B₂⁸⁺ at a bond length of 0.7: a lower bound from the local energy of a Jastrow function, built term by term from a shortlist

Two electrons move around these fixed nuclei, with positions (x, y, z) in bohr:
  1: charge 5 at (0, 0, −0.35)
  2: charge 5 at (0, 0, 0.35)
E is the ground-state energy. In atomic units, without the constant repulsion between the nuclei, H = −∇²/2 + V, where ∇ acts on the coordinates of both electrons, u is the distance between them, and V is 1/u plus the sum over electrons and nuclei of −(charge)/(distance). Write Δ for ∇².
A variational calculation with many Gaussians gives −40.035, a little above E (computed). The task is to prove a lower bound without a basis set.

Terms that are alike share a coefficient, and are written as sums:
  Σ is over all the nuclei
  Σ_K is over the pair (1, 2), 0.70 apart
Inside a sum, a is an electron's distance from the first nucleus and b from the second. So |∇a| = 1 and Δa = 2/a, and c = ∇a·∇b is the cosine of the angle between the directions to the two nuclei. Also r² = x² + y² + z². A term for one electron stands for its sum over both.
Terms for both electrons depend on u and, inside a sum, on the electrons' distances a₁ and a₂ from the nucleus, on Hylleraas's coordinates s = a₁ + a₂ and t = a₁ − a₂, and on the scalar product h of their positions measured from it. In those terms p = a₁a₂, and c is instead h/p, the cosine of the angle between the electrons. Then
  |∇s|² = 2, |∇t|² = 2, |∇u|² = 2, |∇h|² = (s² + t²)/2, ∇s·∇t = 0, ∇s·∇u = s(1 − c)/u, ∇s·∇h = sc, ∇t·∇u = t(1 + c)/u, ∇t·∇h = −tc, ∇u·∇h = −u, Δs = 2s/p, Δt = −2t/p, Δu = 4/u, Δh = 0.
They may also use v = z/√(0.1 + r²), with a subscript for the electron.

The local energy of φ = exp(−S) is
  W = Hφ/φ = V + ΔS/2 − |∇S|²/2.
For any state ψ, integration by parts gives ⟨ψ|H − W|ψ⟩ = ∫|∇ψ − ψ∇φ/φ|²/2 ≥ 0, so E ≥ inf W (Barta's inequality). Here S must be finite inside the region. It may have cusps, but no kink across a surface, which would add a delta function to W. W is concave in the coefficients of S, so optimizing them is a convex problem with one constraint for each configuration, and only a few constraints are active. Adding a multiple of f to S changes W at the rate Δf/2 − ∇S·∇f. It can raise the best bound by at most its coefficient times the sum of these rates, weighted by the active constraints' Lagrange multipliers. Limits are for ε → 0⁺. Where W diverges, the constraint is that its leading coefficient is not negative, and the rates are those of that coefficient. The rates use the printed coefficients. Multipliers and optimized values are only computed. The multipliers add up to 1, apart from those where W diverges, and negligible ones are left out. “Proved” means that W ≥ the bound was verified for all configurations by interval arithmetic on boxes, with 1/r as a coordinate far away, and with each pole bounded through its coefficient. In six dimensions that is costly, so only the last S is proved. To keep it affordable, the optimization holds the coefficient of each pole at a nucleus above 0.06, and that of 1/u above 0.15. The proved bound is rounded down, and the gaps and the final percentage come from the printed energies.

Start with S = α Σ(a), a product of orbitals on all the nuclei. W's poles at the nuclei must not be negative, so α ≥ 5. But far away all the ∇a are parallel, so |∇S|² tends to at least 200, and the best bound is only −100. S needs each cusp only near its own nucleus.

The first new term comes from a scan of logarithms and reciprocals of sums over the nuclei, with constants sized from the charges and the variational calculation. Every candidate in turn is added, with all the coefficients roughly optimized, and one is picked by how much of the gap to the computed E it closes, with a penalty for its length. The other candidates shown are sampled afterwards, favouring those that gain, but leaving out any that beat it or nearly tie.

Round 1. About 20 candidates are tried for a term βf, including these:
  f = 1/Σ(1/(1 + a)), for which, with m for the sum, ∇m = Σ((−1/(1 + a)²)∇a), Δm = Σ(2/(1 + a)³ − 2/(a(1 + a)²)) and Δf = 2|∇m|²/m³ − Δm/m².
  f = ln(Σ(exp(−4a))), for which, with m for the sum, ∇m = Σ((−4 exp(−4a))∇a), Δm = Σ((16 − 8/a) exp(−4a)) and Δf = Δm/m − |∇m|²/m².
  f = ln(Σ(exp(−6a))), for which, with m for the sum, ∇m = Σ((−6 exp(−6a))∇a), Δm = Σ((36 − 12/a) exp(−6a)) and Δf = Δm/m − |∇m|²/m².
  f = ln(Σ(exp(−10a))), for which, with m for the sum, ∇m = Σ((−10 exp(−10a))∇a), Δm = Σ((100 − 20/a) exp(−10a)) and Δf = Δm/m − |∇m|²/m².
  f = 1/Σ(1/(0.5 + a)), for which, with m for the sum, ∇m = Σ((−1/(0.5 + a)²)∇a), Δm = Σ(2/(0.5 + a)³ − 2/(a(0.5 + a)²)) and Δf = 2|∇m|²/m³ − Δm/m².
With all the coefficients optimized again:
  f | best β | bound
  1/Σ(1/(1 + a)) | 20 | −44.1
  ln(Σ(exp(−4a))) | −1.2 | −42.1
  ln(Σ(exp(−6a))) | −0.68 | −45.3
  ln(Σ(exp(−10a))) | −0.34 | −51.4
  1/Σ(1/(0.5 + a)) | 13 | −44.6
Keep ln(Σ(exp(−4a))), so that S = α Σ(a) + β ln(Σ(exp(−4a))).
Refined further, the optimum has β ≈ −1.22 and α ≈ 0.476, and before rounding gives inf W ≈ −42.12 (computed), which leaves a gap of 2.1 to the computed E.
At the optimum, the active constraints are:
  (1) electron 1 at (−0.36, 0, 0), 0.50 from nuclei 1 and 2; electron 2 at (0.36, 0, 0), 0.50 from nuclei 1 and 2; u ≈ 0.72: multiplier 0.98
  (2) electron 1 at (0, 0, 0.46), 0.11 from nucleus 2; electron 2 at (0, 0, −0.46), 0.11 from nucleus 1; u ≈ 0.92: multiplier 0.02
  (3) electron 1 at (ε, 0, 0.35), on nucleus 2; electron 2 at (0.09, 0, −0.69), 0.35 from nucleus 1; u ≈ 1.0: εW → α − 3.77β − 5 (to three digits), multiplier 3.9

Later terms often gain nothing until others are there, so a larger search, which is not shown, first makes a shortlist. From about 150 simple terms, sized in the same way, it adds many to S, picking each to reduce the mean square of W's shortfall below a goal near the computed E. It then drops the least useful of them until 10 are left, and repeats the adding and dropping twice more.
The later rounds go back to the S of round 1, and only decide in what order to add these terms, and when to stop. Each optimizes roughly with every unused one, then fully with the three that look best, and keeps the best of those. Their pairs are tried too, and the best pair is kept instead if it does clearly better and none of the three gains much alone. Only then are the pairs shown, without near-ties. A few other terms are drawn at random for comparison. They are never kept, and are left out if they nearly tie with the best of the three, or beat it.

Round 2. The shortlist has 10 candidates for a term γf, and these look best:
  f = ln(0.3 + u), Δf = 4/(u(0.3 + u)) − 2/(0.3 + u)².
  f = Σ_K((a − b)⁴), Δf = Σ_K(8(a − b)³/a − 8(a − b)³/b + 24(1 − c)(a − b)²).
  f = Σ(u²/(1 + s)³), Δf = Σ(12/(1 + s)³ − 12s(1 − c)/(1 + s)⁴ − 6su²/(p(1 + s)⁴) + 24u²/(1 + s)⁵).
Others, for comparison:
  f = Σ(1/((0.05 + a₁²)(0.05 + a₂²))).
  f = Σ(t²/(1 + s + u)²), Δf = Σ(4/(1 + s + u)² − 4t²/(p(1 + s + u)²) − 8t²(2 + c)/(u(1 + s + u)³) − 4st²/(p(1 + s + u)³) + 12st²(1 − c)/(u(1 + s + u)⁴) + 24t²/(1 + s + u)⁴).
  f = Σ(u²/(0.5 + s + u)²), Δf = Σ(12/(0.5 + s + u)² − 8s(1 − c)/(0.5 + s + u)³ − 24u/(0.5 + s + u)³ − 4su²/(p(0.5 + s + u)³) + 12su(1 − c)/(0.5 + s + u)⁴ + 24u²/(0.5 + s + u)⁴).
  f = Σ(1/(0.2 + s)), Δf = Σ(4/(0.2 + s)³ − 2s/(p(0.2 + s)²)).
With all the coefficients optimized again:
  f | rates at (1), (2), (3) | weighted sum | best γ | bound
  ln(0.3 + u) | −6.4, −8.5, 0 | −6.4 | −0.12 | −41.36
  Σ_K((a − b)⁴) | 0, −22, −1.4 | −5.9 | −0.10 | −41.54
  Σ(u²/(1 + s)³) | −1.5, −4.7, −0.19 | −2.3 | −0.40 | −41.62
  Σ(1/((0.05 + a₁²)(0.05 + a₂²))) | 490, −32, 0 | 480 | 0.00029 | −41.99
  Σ(t²/(1 + s + u)²) | 0.54, −0.94, −0.29 | −0.62 | no gain (meaning under about 1% of what is left to gain)
  Σ(u²/(0.5 + s + u)²) | −1.9, −3.7, −0.13 | −2.4 | −0.32 | −41.50
  Σ(1/(0.2 + s)) | 5.1, 5.0, −0.65 | 2.6 | no gain
Keep ln(0.3 + u), so that S = α Σ(a) + β ln(Σ(exp(−4a))) + γ ln(0.3 + u).
Refined further, the optimum has γ ≈ −0.118, β ≈ −1.21 and α ≈ 0.501, and before rounding gives inf W ≈ −41.36 (computed), which leaves a gap of 1.3.
At the optimum, the active constraints are:
  (1) electron 1 at (0.26, 0, 0.2), 0.30 from nucleus 2; electron 2 at (0.26, 0, −0.2), 0.30 from nucleus 1; u ≈ 0.40: multiplier 0.39
  (2) electron 1 at (−0.36, 0, 0), 0.50 from nuclei 1 and 2; electron 2 at (0.36, 0, 0), 0.50 from nuclei 1 and 2; u ≈ 0.72: multiplier 0.31
  (3) electron 1 at (0.04, 0, 0.46), 0.12 from nucleus 2; electron 2 at (0.29, 0, −0.13), 0.36 from nucleus 1; u ≈ 0.64: multiplier 0.3
  (4) electron 1 at (ε, 0, 0.35), on nucleus 2; electron 2 at (0.46, 0, −0.14), 0.51 from nucleus 1; u ≈ 0.67: εW → α − 3.77β − 5 (to three digits), multiplier 2.1

Round 3. The shortlist has nine candidates for a term δf, and these look best:
  f = Σ(1/((0.3 + a₁²)(0.3 + a₂²))).
  f = Σ_K((a − b)⁴).
  f = Σ_K(ln(0.2 + ab)), Δf = Σ_K(2a/(b(0.2 + ab)) + 2b/(a(0.2 + ab)) + 2c/(0.2 + ab) − a²/(0.2 + ab)² − b²/(0.2 + ab)² − 2abc/(0.2 + ab)²).
Others, for comparison:
  f = Σ(u²/(0.2 + s)), Δf = Σ(12/(0.2 + s) − 4s(1 − c)/(0.2 + s)² − 2su²/(p(0.2 + s)²) + 4u²/(0.2 + s)³).
  f = Σ_K(ln(a² + b²)), Δf = Σ_K(12/(a² + b²) − 4a²/(a² + b²)² − 4b²/(a² + b²)² − 8abc/(a² + b²)²).
  f = Σ_K(ab/(a + b)), Δf = Σ_K(2a/(b(a + b)) + 2b/(a(a + b)) + 2c/(a + b) − 2a(2 + c)/(a + b)² − 2b(2 + c)/(a + b)² + 4ab(1 + c)/(a + b)³).
  f = Σ_K(1/(a + b)), Δf = Σ_K(−2/(a(a + b)²) − 2/(b(a + b)²) + 4(1 + c)/(a + b)³).
With all the coefficients optimized again:
  f | rates at (1), (2), (3), (4) | weighted sum | best δ | bound
  Σ(1/((0.3 + a₁²)(0.3 + a₂²))) | 15, 42, 8.2, 0 | 21 | 0.0025 | −41.34
  Σ_K((a − b)⁴) | 2.8, 0, −8.7, −1.4 | −4.5 | −0.062 | −41.21
  Σ_K(ln(0.2 + ab)) | −5.3, −6.5, 1.9, 3.5 | 3.8 | 0.023 | −41.33
  Σ(u²/(0.2 + s)) | 13.3, −9.85, −3.59, −0.594 | −0.19 | no gain
  Σ_K(ln(a² + b²)) | 1.2, −7.6, −10, 0 | −4.9 | −0.019 | −41.31
  Σ_K(ab/(a + b)) | −2.0, −1.9, 0.57, 1.0 | 0.90 | 0.037 | −41.35
  Σ_K(1/(a + b)) | 5.7, 7.7, 9.5, −2.0 | 3.3 | 0.013 | −41.34
Keep Σ_K((a − b)⁴), so that S = α Σ(a) + β ln(Σ(exp(−4a))) + γ ln(0.3 + u) + δ Σ_K((a − b)⁴).
Refined further, the optimum has δ ≈ −0.0614, γ ≈ −0.0875, β ≈ −1.18 and α ≈ 0.529, and before rounding gives inf W ≈ −41.21 (computed), which leaves a gap of 1.2.
At the optimum, the active constraints are:
  (1) electron 1 at (0.135, 0, 0.387), 0.14 from nucleus 2; electron 2 at (0.254, 0, −0.199), 0.30 from nucleus 1; u ≈ 0.60: multiplier 0.84
  (2) electron 1 at (−0.35, 0, 0), 0.49 from nuclei 1 and 2; electron 2 at (0.35, 0, 0), 0.49 from nuclei 1 and 2; u ≈ 0.70: multiplier 0.16
  (3) electron 1 at (ε, 0, 0.35), on nucleus 2; electron 2 at (0.46, 0, −0.14), 0.51 from nucleus 1; u ≈ 0.67: εW → α − 3.77β − 1.37δ − 5 (to three digits), multiplier 0.41

Round 4. The shortlist has eight candidates for a term ηf, and these look best:
  f = (v₁ − v₂)²/(0.5 + u).
  f = Σ(u²/(1 + s)³).
  f = v₁v₂.
Others, for comparison:
  f = Σ(t²u/(0.2 + s)²), Δf = Σ(4t²(2 + c)/(u(0.2 + s)²) + 4u/(0.2 + s)² − 4t²u/(p(0.2 + s)²) + 4st²(c − 1)/(u(0.2 + s)³) − 4st²u/(p(0.2 + s)³) + 12t²u/(0.2 + s)⁴).
  f = Σ(u²/(0.2 + s)²), Δf = Σ(12/(0.2 + s)² − 8s(1 − c)/(0.2 + s)³ − 4su²/(p(0.2 + s)³) + 12u²/(0.2 + s)⁴).
With all the coefficients optimized again:
  f | rates at (1), (2), (3) | weighted sum | best η | bound
  (v₁ − v₂)²/(0.5 + u) | −11, 7.5, 0 | −8.0 | −0.052 | −40.94
  Σ(u²/(1 + s)³) | 1.1, −1.4, −0.17 | 0.63 | 0.12 | −41.14
  v₁v₂ | 1.9, 0, 0 | 1.6 | 0.18 | −41.04
  Σ(t²u/(0.2 + s)²) | 3.7, 2.0, −2.1 | 2.6 | no gain
  Σ(u²/(0.2 + s)²) | 7.0, −7.2, −1.4 | 4.2 | 0.022 | −41.14
Keep (v₁ − v₂)²/(0.5 + u), so that S = α Σ(a) + β ln(Σ(exp(−4a))) + γ ln(0.3 + u) + δ Σ_K((a − b)⁴) + η(v₁ − v₂)²/(0.5 + u).
Refined further, the optimum has η ≈ −0.0519, δ ≈ −0.131, γ ≈ −0.128, β ≈ −1.12 and α ≈ 0.655, and before rounding gives inf W ≈ −40.94 (computed), which leaves a gap of 0.91.
At the optimum, the active constraints are:
  (1) electron 1 at (−0.28, 0.05, 0.28), 0.29 from nucleus 2; electron 2 at (0.28, 0, −0.28), 0.29 from nucleus 1; u ≈ 0.79: multiplier 0.58
  (2) electron 1 at (0.135, 0.001, 0.339), 0.14 from nucleus 2; electron 2 at (0.367, 0, −0.144), 0.42 from nucleus 1; u ≈ 0.54: multiplier 0.42
  (3) electron 1 at (ε, 0, 0.35), on nucleus 2; electron 2 at (0.31, 0, −0.14), 0.37 from nucleus 1; u ≈ 0.58: εW → α − 3.77β − 1.37δ − 5 (to three digits), multiplier 2.1
  (4) electron 1 at (0.13, 0, 0.01), 0.36 from nucleus 2; electron 2 at (0.13 − 0.1ε, 0.2ε, 0.01 − ε), 0.36 from nucleus 2; u → 0: εW → 6.51γ + 0.976 (to three digits), multiplier 0.21

Round 5. The shortlist has seven candidates for a term ζf, and these look best:
  f = Σ_K(ln(0.2 + ab)).
  f = Σ(1/((0.3 + a₁²)(0.3 + a₂²))).
  f = z²/√(0.02 + r²), Δf = −7z²/((0.02 + r²)√(0.02 + r²)) + 3r²z²/((0.02 + r²)²√(0.02 + r²)) + 2/√(0.02 + r²).
Another, for comparison:
  f = Σ(h/(0.5 + s)³), Δf = Σ(−6hs/(p(0.5 + s)⁴) − 6sc/(0.5 + s)⁴ + 24h/(0.5 + s)⁵).
With all the coefficients optimized again:
  f | rates at (1), (2), (3), (4) | weighted sum | best ζ | bound
  Σ_K(ln(0.2 + ab)) | −8.2, −1.2, 3.5, 0 | 2.1 | 0.068 | −40.851
  Σ(1/((0.3 + a₁²)(0.3 + a₂²))) | 30, 9.1, 0, 0 | 21 | 0.013 | −40.775
  z²/√(0.02 + r²) | 3.0, 1.8, 0, 0 | 2.5 | 0.11 | −40.773
  Σ(h/(0.5 + s)³) | 1.68, −2.31, 0, 0 | 0.0042 | no gain
Keep z²/√(0.02 + r²), so that S = α Σ(a) + β ln(Σ(exp(−4a))) + γ ln(0.3 + u) + δ Σ_K((a − b)⁴) + η(v₁ − v₂)²/(0.5 + u) + ζz²/√(0.02 + r²).
Refined further, the optimum has ζ ≈ 0.11, η ≈ −0.0644, δ ≈ −0.112, γ ≈ −0.128, β ≈ −1.16 and α ≈ 0.516, and before rounding gives inf W ≈ −40.77 (computed), which leaves a gap of 0.74.
The search went on, but no later round gained much on its own, so the rest of the shortlist is left unused, although the whole of it had given a higher bound.

With the coefficients rounded one at a time, optimizing the rest again, and with room left for the interval arithmetic,
  S = 0.52 Σ(a) − 1.165 ln(Σ(exp(−4a))) − 0.127 ln(0.3 + u) − 0.11 Σ_K((a − b)⁴) − 0.06(v₁ − v₂)²/(0.5 + u) + 0.1z²/√(0.02 + r²)
is proved to give E ≥ −40.83. Without the electrons' repulsion the energy would be −42.33 (computed), so the bound recovers about 65% of what the repulsion adds.